One electron in CLi₃¹⁴⁺, with neighbouring nuclei 1.65 bohr apart

Nuclei of charges 6, 3, 3 and 3 are fixed with the last three 1.65 bohr from the first, along perpendicular axes. In atomic units and in the continuum, an electron has h = −∇²/2 − Σ Zₖ/rₖ. Bound its lowest level E.

Final and intermediate bounds are rounded outwards (lower ones down, upper ones up), with their coefficients rounded in the safe direction and distances between nuclei down. Gaps come from the printed bounds.

1. The united atom. With kinetic shares 2/5, 1/5, 1/5, 1/5, h is an average of atoms of charge 15, so E ≥ −15²/2 = −112.5.

2. A ball around each nucleus. For any vector field F, −∇² ≥ div F − F². Take F outward, of size Z(1 − x²) with x = r/a, in disjoint balls of radius a, and zero outside. In a ball that leaves the potential −W, with W ≤ Z²(1 − x²)²/2 + 2Zx/a + Σ Zₖ/(dₖ − ax), summed over the other nuclei at distances dₖ. That sum is convex, so it lies below its chord. The resulting quartic is convex for x ≥ 0.6, and below that x² − x⁴/2 ≥ 0.82x². Outside the balls the attraction is harmonic, so it peaks on a surface, where it's below W. Hence E ≥ −max W.
Nucleus 1, a = 0.9075: the chord runs from 9/1.65 ≤ 5.455 to 9/0.7425 ≤ 12.13, so
W ≤ 23.455 + 19.90x − 36x² + 18x⁴ ≤ max(23.455 + 19.90²/(4·29.52), 25.355) ≤ 26.81.
Nuclei 2, 3 and 4, a = 0.7425: the chord runs from 6/1.65 + 6/2.333 ≤ 6.209 to 6/0.9075 + 6/1.5905 ≤ 10.39, so
W ≤ 10.709 + 12.27x − 9x² + 9x⁴/2 ≤ max(10.709 + 0.6·12.27 − 0.36·7.38, 18.479) ≤ 18.48.
So E ≥ −26.81.

3. A trial state. Put e^(−s) at nucleus 1, with s = 6r. Its kinetic energy is (1/2)·6², and its potential is 6·v(s), with v = 1/s − (1/s + 1)e^(−2s).
Charge 6 at the centre: v = 1.
Charge 9 at distance 1.65: s = 9.9 and v ≥ 0.10101.
So E ≤ (1/2)·6² − 6·(6 + 9·0.10101) ≤ −23.45.

Result: −26.81 ≤ E ≤ −23.45. Relative to the trial state's total binding, 23.45, the gaps are 380% (united atom) and 14.3% (balls). The nuclei repel by 54/1.65 + 27/(1.65√2) ≥ 44.29, so the total is at least 17.48, above the −18 of separated nuclei.

Second case. Nuclei of charges 6, 3, 3 and 3 are fixed with the last three 2 bohr from the first, along perpendicular axes.

1. The united atom. As in the last case.

2. A ball around each nucleus.
Nucleus 1, a = 1.1: the chord runs from 9/2 = 4.5 to 9/0.9 = 10, so
W ≤ 22.5 + 16.41x − 36x² + 18x⁴ ≤ max(22.5 + 16.41²/(4·29.52), 20.91) ≤ 24.79.
Nuclei 2, 3 and 4, a = 0.9: the chord runs from 6/2 + 6/2.828 ≤ 5.122 to 6/1.1 + 6/1.928 ≤ 8.567, so
W ≤ 9.622 + 10.12x − 9x² + 9x⁴/2 ≤ max(9.622 + 0.6·10.12 − 0.36·7.38, 15.242) ≤ 15.25.
So E ≥ −24.79.

3. A trial state. Put e^(−s) at nucleus 1, with s = 6r. Its kinetic energy is (1/2)·6², and its potential is 6·v(s), with v = 1/s − (1/s + 1)e^(−2s).
Charge 6 at the centre: v = 1.
Charge 9 at distance 2: s = 12 and v ≥ 0.083333.
So E ≤ (1/2)·6² − 6·(6 + 9·0.083333) ≤ −22.49.

Result: −24.79 ≤ E ≤ −22.49. Relative to the trial state's total binding, 22.49, the gaps are 400% (united atom) and 10.2% (balls). The nuclei repel by 54/2 + 27/(2√2) ≥ 36.54, so the total is at least 11.75, above the −18 of separated nuclei.

Third case. Nuclei of charges 6, 3, 3 and 3 are fixed with the last three 3 bohr from the first, along perpendicular axes.

1. The united atom. As in the last case.

2. A ball around each nucleus.
Nucleus 1, a = 1.65: the chord runs from 9/3 = 3 to 9/1.35 ≤ 6.667, so
W ≤ 21 + 10.94x − 36x² + 18x⁴ ≤ max(21 + 10.94²/(4·29.52), 13.94) ≤ 22.02.
Nuclei 2, 3 and 4, a = 1.35: the chord runs from 6/3 + 6/4.242 ≤ 3.415 to 6/1.65 + 6/2.892 ≤ 5.712, so
W ≤ 7.915 + 6.742x − 9x² + 9x⁴/2 ≤ max(7.915 + 6.742²/(4·7.38), 10.157) ≤ 10.16.
So E ≥ −22.02.

3. A trial state. Put e^(−s) at nucleus 1, with s = 6r. Its kinetic energy is (1/2)·6², and its potential is 6·v(s), with v = 1/s − (1/s + 1)e^(−2s).
Charge 6 at the centre: v = 1.
Charge 9 at distance 3: s = 18 and v ≥ 0.055555.
So E ≤ (1/2)·6² − 6·(6 + 9·0.055555) ≤ −20.99.

Result: −22.02 ≤ E ≤ −20.99. Relative to the trial state's total binding, 20.99, the gaps are 436% (united atom) and 4.9% (balls). The nuclei repel by 54/3 + 27/(3√2) ≥ 24.36, so the total is at least 2.34, above the −18 of separated nuclei.